A two-dimensional donor in a disc with a magnetic field and a Robin wall: Temple and Lehmann bounds

In effective atomic units, H = ½(−i∇ + A)² − 1/r acts in the 2D continuum region r < 1.5, with ∂ψ/∂r = 0.25ψ at r = 1.5. The vector potential A_φ = ½r describes a uniform field B = 1. States go as e^(imφ). Enclose E, the lowest level with m = 0. Levels are counted within that sector.

Bounds, including intermediate ones, are rounded outwards (lower ones down, upper ones up). Gaps and percentages come from the printed numbers.

If E < ρ ≤ E₂, the second level, then (H − E)(H − ρ) ≥ 0. That gives Temple's E ≥ ⟨H⟩ − variance/(ρ − ⟨H⟩) whenever ⟨H⟩ < ρ. Here ½(m/r + A_φ)² = 0.125r². A polynomial with one node whose local energy Hψ/ψ is proved to exceed 0.38 shows that E₂ does too. Rounding down, take ρ = 0.3.

Put r = 1.5x and write the radial function as f(x). On 0 < x < 1,
  Hf = [−64x f″ − 64f′ − (192 − 81x³)f]/(288x).
The measure is x dx, and f needs f′(1) = (3/8)f(1). In two dimensions ⟨H²⟩ diverges without the cusp f′(0) = −3f(0), so that is imposed too. The first three basis functions are
  f₁ = 13 − 39x + 18x²,  Hf₁ = 10 − 12x + (117/32)x² − (351/32)x³ + (81/16)x⁴
  f₂ = 21x² − 13x³,  Hf₂ = −56/3 + 12x + (26/3)x² + (189/32)x⁴ − (117/32)x⁵
  f₃ = 29x³ − 21x⁴,  Hf₃ = −58x + (166/3)x² + 14x³ + (261/32)x⁵ − (189/32)x⁶
i, j | ⟨fᵢ, fⱼ⟩ | ⟨fᵢ, Hfⱼ⟩ | ⟨Hfᵢ, Hfⱼ⟩
1, 1 | 339/20 | 21771/4480 | 1980771/286720
1, 2 | −2139/140 | −8949/8960 | −6149117/450560
2, 2 | 133/8 | −68401/8960 | 39635245/1216512
1, 3 | −1999/140 | −4339/2240 | −334265/22528
2, 3 | 181/12 | −58809/12320 | 102527081/3041280
3, 3 | 1667/120 | −209177/147840 | ≈43.9457728

Alone, f₁ has ⟨H⟩ = 7257/25312 ≈ 0.2867 and variance 0.3254. Subtracting 0.3254/0.0133 ≈ 24.47 gives E ≥ −24.2.
The 2×2 secular equation ε² + 1.63622ε − 0.787773 ≈ 0 has roots −2.0252 and 0.38899 (rounded up), so E ≤ −2.0252. Lehmann's vector, which maximizes the Temple bound, is near
  f = f₁ + f₂ = 13 − 39x + 39x² − 13x³,
  Hf = −26/3 + (1183/96)x² − (351/32)x³ + (351/32)x⁴ − (117/32)x⁵,
with ⟨H⟩ = −253/160 ≈ −1.581 and variance 1.540. Subtracting 1.540/1.881 ≈ 0.819 gives E ≥ −2.400.
The 3×3 secular equation ε³ − 6.26597ε² − 14.6163ε + 6.54905 ≈ 0 has roots −2.1139, 0.38764 and 7.9923 (rounded up), so E ≤ −2.1139. Lehmann's vector is near
  f = 6f₁ + 10f₂ − 3f₃ = 78 − 234x + 318x² − 217x³ + 63x⁴,
  Hf = −380/3 + 222x − (2755/48)x² − (1725/16)x³ + (1431/16)x⁴ − (1953/32)x⁵ + (567/32)x⁶,
with ⟨H⟩ ≈ −2.10532 and variance 0.04503. Subtracting 0.04503/2.405 ≈ 0.01872 gives E ≥ −2.1241.

More polynomials close the gap, which is given relative to Δ = E₂ − E ≈ 2.50:
functions | Ritz upper | Temple with Ritz's vector | Lehmann lower | gap/Δ | seconds
1 | 1 | −25 | −25 | 10 | 0.002
2 | −2.02 | −2.42 | −2.40 | 0.15 | 0.006
3 | −2.1139 | −2.1242 | −2.1238 | 0.0040 | 0.004
4 | −2.11495 | −2.11538 | −2.11536 | 1.6e-4 | 0.006
6 | −2.11498215 | −2.11498237 | −2.11498235 | 8.0e-8 | 0.01

At ρ = 0.3, raising the lower bound from −2.1238 to −2.11498235 closes 89% of the 3-function gap.

Local-energy bounds on the lowest level at five values of m:
m | lower | upper
1 | 0.2197 | 0.2198
0 | −2.1150 | −2.1149
−1 | −0.7803 | −0.7802
−2 | 0.0984 | 0.0985
−3 | 1.4515 | 1.4516
So E lies below every level of m = 1, −1, −2 and −3.